Stark shift of 1,1-difluorodisilane at 15 kV/cm

Treat 1,1-difluorodisilane (SMILES F[SiH](F)[SiH3]) as a rigid rotor with principal axes a, b and c, ignoring nuclear spin. Its calculated dipole (B3LYP/def2-SVPD) is 1.71 D along the a axis and 1.11 D along the c axis. With no angular momentum about the field, a state is a function of the field's direction n = (x, y, z) in the frame (a, b, c). In GHz, with its rounded rotational constants, a coupling of 0.5034 per D·kV/cm and L = −i n×∇ on the unit sphere,

H = 6.18 L_x² + 2.79 L_y² + 2.15 L_z² − 12.9x − 8.4z.

Bound its lowest eigenvalue E, and how well 15 kV/cm orients the dipole. All claims are about this model, not about experiment.

Bounds, including derived ones and any figure marked "at least", are rounded outwards (lower ones down, upper ones up), and the field term's minimum is rounded down. Gaps and percentages come from the printed bounds.

The field term alone gives E ≥ −15.3939. To use the kinetic energy, take Barta's bound E ≥ min Hψ/ψ with ψ = exp(k·n). The linear part of this local energy is (4.94k_x − 12.9)x + (8.97k_z − 8.4)z, when k_y = 0, and the rest is −6.18(n×k)_x² − 2.79(n×k)_y² − 2.15(n×k)_z². Cancelling the linear part, with k ≈ (2.61, 0, 0.936), proves E ≥ −21.5, worse than before. The better choice k = (1.24, 0, 0.58) has

Hψ/ψ ≈ −6.7744x − 3.1974z − 0.9386x² + 4.0131xz − 5.3848y² − 4.2899z².

Add 5.385(x² + y² + z² − 1), which is zero, and complete the squares:

4.446(x + 0.4513z − 0.7618)² + 0.000208y² + 0.1896(z − 0.37)² − 7.9912.

Done in exact fractions, this gives E ≥ −7.992.

From above, k = (1.46, 0, 0.65) has |⟨n⟩| = coth 2|k| − 1/(2|k|) = 0.690493, with |k| = 1.59816, and energy (0.690493/1.59816)(2.47·1.46² + 4.485·0.65² − 12.9·1.46 − 8.4·0.65). Hence E ≤ −7.402.

For a convergent ladder, keep the spherical harmonics up to J, and within the rest replace the field term by its minimum, about −15.3939. That lowers H and leaves only shell J + 1 coupled; higher shells lie above 2.15(J + 2)(J + 3) − 15.3939. At J = 0 the coupled levels solve E = −12.9²/[3(−10.45 − E)] − 8.4²/[3(−6.42 − E)], the rest of shell 1 lies at −7.06, and the bound is the least of all these.

J | lower | Ritz (upper) | gap/|E| | time
0 | −15 | 0 | 201% | 5 ms
1 | −9.1 | −6.4 | 36% | 5 ms
2 | −7.49 | −7.37 | 1.6% | 6 ms
3 | −7.4456 | −7.4435 | 0.028% | 8 ms
4 | −7.445100 | −7.445080 | 0.00027% | 7 ms
5 | −7.4450966 | −7.4450964 | 2.7×10⁻⁶% | 10 ms

So the exponentials miss E by 7.3% from below and 0.58% from above, and the ladder passes them at J = 2 and J = 3. Second-order perturbation theory, −(12.9²/4.94 + 8.4²/8.97)/3 = −13.85, is too low by at least 6.4. Harmonic libration about the field, with quanta 9.268 and 10.16, gives half their sum less 15.3939, or −5.68, too high by at least 1.7. Taken alone, the dipole along a gives [−6.2207, −6.2206] and the dipole along c gives [−2.2378, −2.2377]; their sum is too low by at least 1.0.

E is concave in the field, and its slope against the relative field is −√(12.9² + 8.4²)⟨cos⟩, for the angle between dipole and field. At 14.85 and 15.15 kV/cm it is at least −7.3399 and −7.55055, against at most −7.44509 midway. So (−7.3399 + 7.44509)/0.01 ≤ √(12.9² + 8.4²)⟨cos⟩ ≤ (−7.44509 + 7.55055)/0.01, and for 1,1-difluorodisilane ⟨cos⟩ lies in [0.6833, 0.6851]. The last Ritz state has ⟨n⟩ = (0.632, 0, 0.283), uncertified, for a dipole along (0.838, 0, 0.546). The next eigenvalue of this H, 4.94 above E without a field, lies in [3.390695, 3.390700] by the last row's matrices, which is 10.8357 to 10.8358 above it.

Gaps and ratios use the printed bounds unless stated. Intermediate decimals and uncertified values are each rounded from full precision. The comparisons with E use the table's best bounds, which are tighter than the worked exponentials'.